Certified bond orders and charges of a nine-site piece of the square lattice in the Hubbard model

The sites, with one orbital each, lie on a square grid:

 1   2       3
 4   5   6   7
         8   9

The 10 nearest-neighbour bonds are 1–2, 4–5–6–7, 8–9, 1–4, 2–5, 3–7, 6–8 and 7–9. The Hamiltonian is H = −t Σ hᵢⱼ + Σ εᵢnᵢ + U Σ nᵢ↑nᵢ↓, where hᵢⱼ = Σσ (c†ᵢσ cⱼσ + h.c.) hops along a bond. Here t = 1 and U = 3, so energies are in units of t. The site energy εᵢ is 3 on site 1, and 0 elsewhere.

Consider the lowest state of this finite lattice model with six electrons and total spin S = Sᶻ = 0, or the equal mixture if there are several. We bound its expectation values of 12 local operators X, such as h₃₇, n₃, n₁↑n₁↓ and S₃·S₇. A bond's order is ⟨hᵢⱼ⟩/2.

Bounds are rounded outwards (lower ones down, upper ones up, after a tiny safety margin that can shift even round values). Ratios and percentages come from the printed numbers.

The one-electron levels are −2.344, −1.637, −0.660, −0.124, 0, 0.639, 1.199, 2.273 and 3.655, so six free electrons close a shell below a gap of 0.536. Site by site, the frontier orbitals are (0.05, 0.09, 0.65, 0.09, 0.01, −0.18, 0.43, −0.55, −0.19) at −0.660 and (0.19, 0.30, −0.01, 0.30, −0.15, −0.61, −0.001, 0.08, 0.62) at −0.124. A Lanczos vector of spin 0 over 7056 determinants shows that the lowest singlet has ⟨H⟩ ≤ −6.8156, against −6.1636 for the best determinant found, a correlation energy of 0.6520. So that singlet's ⟨X⟩ lies between the least and greatest values over all moments that obey its ceiling on ⟨H⟩, make ⟨A†B⟩ a positive semidefinite matrix, and have ⟨A†Z⟩ = 0 for Z = Σnᵢ − 6 and the total Sᶻ and S⁺. They are also invariant under spin rotations and the symmetry (2↔4). A and B run over 1, cᵢσ, nᵢ, nᵢ↑nᵢ↓, cᵢ↑cᵢ↓ and the spins Sᵢ and the families below, together with adjoints, spin-rotated images and i ↔ j.

level | added | moments | ⟨H⟩ ≥ | room under the ceiling | room/correlation energy | seconds for all X
1 | nᵢ↓cᵢ↑ on the 9 sites | 304 | −7.5716 | 0.7560 | 116% | 2.0
2 | Sᶻᵢcⱼ↑ + S⁻ᵢcⱼ↓ on the 10 bonds | 616 | −7.1529 | 0.3373 | 52% | 6.6
3 | Sᶻᵢcₖ↑ + S⁻ᵢcₖ↓ on the 10 pairs i, k two bonds apart; c†ⱼ↓cᵢ↑cᵢ↓ on the 10 bonds; c†ᵢσ cⱼσ′ and cᵢσ cⱼσ′ on the 10 bonds | 1940 | −6.9631 | 0.1475 | 23% | 85
4 | stationarity conditions, ⟨[H, A†B]⟩ = 0, true of any eigenstate, for A and B of the form cᵢ↑ or nᵢ↓cᵢ↑ | 2003 | −6.9525 | 0.1369 | 21% | 78

Each end of each interval on ⟨X⟩ has its own verified certificate.

X | free electrons | level 1 | level 2 | level 3 | level 4 | symmetry-averaged trial state
h₁₂ | 0.404 | [−0.08, 1.13] | [0.11, 0.94] | [0.253, 0.806] | [0.397, 0.636] | 0.526
h₂₅ | 1.227 | [0.34, 1.40] | [0.63, 1.32] | [0.766, 1.250] | [0.870, 1.163] | 1.093
h₃₇ | 1.735 | [0.12, 1.88] | [0.43, 1.75] | [0.750, 1.643] | [0.859, 1.496] | 1.387
h₅₆ | 0.770 | [−0.27, 1.60] | [0.08, 1.34] | [0.325, 1.175] | [0.469, 0.996] | 0.692
h₆₇ | 0.646 | [−0.42, 1.61] | [−0.14, 1.43] | [0.020, 1.272] | [0.161, 1.160] | 0.453
h₃₇ − h₆₇ | 1.089 | [−1.11, 1.92] | [−0.69, 1.60] | [−0.323, 1.399] | [−0.129, 1.194] | 0.934
n₁ | 0.087 | [−0.01, 0.61] | [0.00, 0.42] | [0.032, 0.306] | [0.094, 0.198] | 0.130
n₃ | 1.001 | [0.03, 1.31] | [0.27, 1.19] | [0.483, 1.103] | [0.582, 1.004] | 0.950
n₁↑n₁↓ | 0.002 | [−0.001, 0.125] | [−0.001, 0.068] | [−0.0001, 0.0317] | [0.0002, 0.0180] | 0.0021
n₇↑n₇↓ | 0.250 | [−0.01, 0.39] | [0.00, 0.29] | [0.013, 0.223] | [0.042, 0.151] | 0.128
S₃·S₇ | −0.282 | [−0.72, 0.72] | [−0.60, 0.11] | [−0.539, −0.015] | [−0.489, −0.039] | −0.425
S₆·S₇ | −0.039 | [−0.69, 0.69] | [−0.44, 0.15] | [−0.322, 0.101] | [−0.290, 0.093] | −0.025

No level proves that ⟨h₃₇⟩ > ⟨h₆₇⟩ or that the interaction lowers ⟨S₃·S₇⟩, as in the trial state. Subtracting level 4's intervals of h₃₇ and h₆₇ would give [−0.301, 1.335], 1.24 times as wide as bounding the difference itself. Stationarity narrows the intervals by 9% for S₆·S₇ up to 62% for n₁.

A worse trial state raises the ceiling. At level 3 the interval for h₆₇ then grows like this:

ceiling raised by | room | interval | width/√room
0 | 0.1475 | [0.020, 1.272] | 3.3
0.1 | 0.2475 | [−0.133, 1.391] | 3.1
0.4 | 0.5475 | [−0.435, 1.597] | 2.7
2 | 2.1475 | [−1.242, 1.976] | 2.2

From the first row to the third, the width goes as the room to the power 0.37.